Magnetization steps of spins 1 on a ring of 9 with a dangling site on each vertex

All 18 sites have spin s = 1. H = Σ J Sᵢ·Sⱼ over 18 bonds:
J = 1 on the path 1–2–…–9, 1–9, 1–10, 2–11, 3–12, 4–13, 5–14, 6–15, 7–16, 8–17, 9–18
Bound the lowest energy E(S) of each total spin. With M the total Sᶻ, which M are provably the ground state's in H − hM?

Bounds on E(S) are rounded outwards (lower ones down, upper ones up), and the largest ε is rounded up. Gaps, steps and percentages come from the printed numbers.

The polarized state has E(18) = 18×1 = 18. A magnon Σ uᵢS⁻ᵢ lowers this by ε if εuᵢ = Σⱼ J sⱼ(uᵢ − uⱼ). Here Σⱼ J sⱼ is 3 on {1…9} and 1 on {10…18}, which leads to ε(ε − 2)(ε² − 5ε + 3)²(ε⁶ − 12ε⁵ + 51ε⁴ − 95ε³ + 78ε² − 27ε + 3)² = 0. The largest ε is just under 5.122 (2-fold). With each spin split into 2s spins 1/2, magnons are bosons whose hard cores and SᶻSᶻ repulsion (J > 0) only raise the energy, so E(18 − k) ≥ 18 − 5.122k, and ε is the saturation field.

For S = 9, split H − 0.5M into solvable pieces and their symmetry images, whose minima add up to a lower bound. S(A) sums the spins on the sites A, and a ⊗ b → c gives the sizes of two spins and of their sum. M′ is a piece's own M:
  0.5 S₁·S₁₀ − 0.5M′ is least at 1 ⊗ 1 → 0: 0.5×(−2) − 0.5×0 = −1; likewise S₂·S₁₁, S₃·S₁₂, S₄·S₁₃, S₅·S₁₄, S₆·S₁₅, S₇·S₁₆, S₈·S₁₇ and S₉·S₁₈
  0.5 S₁·S(2,9,10) is least at 1 ⊗ 3 → 2: 0.5×(−4) = −2 [9 images]
Bonds in several pieces get their full J: 2×0.5 = 1 on 1–2, 1–10 (and bonds equivalent by symmetry). The pieces' fields total 0.5 on every site. The sum is −9×1 − 9×2 = −27, so at M = S, E(S) ≥ −27 + 0.5S.

A moment bound minimizes ⟨H⟩ requiring only ⟨O†O⟩ ≥ 0 for spin polynomials O of a given degree (at degree 3, scalars and vectors on connected sites), and that S² acts as S(S+1) in the moments used. From degree 2 it also uses two facts about a sector's lowest state: ⟨[H, Sᵢ·Sⱼ×Sₖ]⟩ = 0, and ⟨[O, [H, O]]⟩ ≥ 0 for O = Σ c Sᵢ·Sⱼ. At S = 9 the sizes are 13 (<0.1 s), 726 (3 s) and 1131 (4 s) moments. Certified bounds on E(S), with the pieces retuned for each S:
S | multiplets | magnons ≥ | pieces ≥ | degree 1 ≥ | degree 2 ≥ | degree 3 ≥ | trial ≤
17 | 17 | 12.878 | 12.000 | −8.515 | 12.469 | 12.845 | 12.879
16 | 153 | 7.756 | 6.000 | −12.300 | 7.368 | 7.762 | 7.969
15 | 951 | 2.634 | 0.000 | −15.706 | 2.693 | 3.077 | 3.430
14 | 4539 | −2.488 | −6.000 | −18.745 | −1.560 | −1.142 | −0.693
13 | 17,595 | −7.610 | −11.000 | −21.435 | −5.394 | −4.949 | −4.422
12 | 57,324 | −12.732 | −15.000 | −23.795 | −8.807 | −8.349 | −7.762
11 | 160,548 | −17.854 | −18.500 | −25.847 | −11.799 | −11.339 | −10.705
10 | 392,598 | −22.976 | −20.500 | −27.618 | −14.371 | −13.914 | −13.250
9 | 847,382 | −28.098 | −22.500 | −29.136 | −16.532 | −16.074 | −15.500
8 | 1,626,322 | −33.220 | −23.000 | −30.426 | −18.309 | −17.858 | −17.177
7 | 2,787,966 | −38.342 | −23.500 | −31.513 | −19.746 | −19.322 | −18.652
6 | 4,276,350 | −43.464 | −24.000 | −32.421 | −20.895 | −20.515 | −19.878
5 | 5,860,206 | −48.586 | −24.500 | −33.168 | −21.798 | −21.469 | −20.878
4 | 7,131,024 | −53.708 | −25.000 | −33.769 | −22.495 | −22.210 | −21.674
3 | 7,596,144 | −58.830 | −25.500 | −34.236 | −23.012 | −22.766 | −22.302
2 | 6,857,307 | −63.952 | −26.000 | −34.579 | −23.369 | −23.160 | −22.788
1 | 4,805,595 | −69.074 | −26.500 | −34.804 | −23.586 | −23.404 | −23.151
0 | 1,730,787 | −74.196 | −27.000 | −34.915 | −23.683 | −23.514 | −23.431

Relative to the spectrum's width, about 18 + 23.431 = 41.431, the worst gaps to the trial energies are 123% for magnons (at S = 0), 19% for pieces (at S = 11), 52% for degree 1 (at S = 17), 2.7% for degree 2 (at S = 8) and 1.6% for degree 3 (at S = 8).

M = S is lowest wherever its trial energy − hS is below the lower bound − hS′ of every other spin S′. That proves these steps below saturation:
  M = 0 between h = 0 and −23.404 + 23.431 = 0.027
  M = 16 between h = 7.969 − 3.077 = 4.892 and 12.878 − 7.969 = 4.909
  M = 17 between h = 12.879 − 7.762 = 5.117 and 18 − 12.879 = 5.121
The widest of these, at M = 0, spans 0.53% of the saturation field. The table leaves M = 1, 2, 3, 4, 5, 6, 7, 8, 9, 10, 11, 12, 13, 14 and 15 undecided.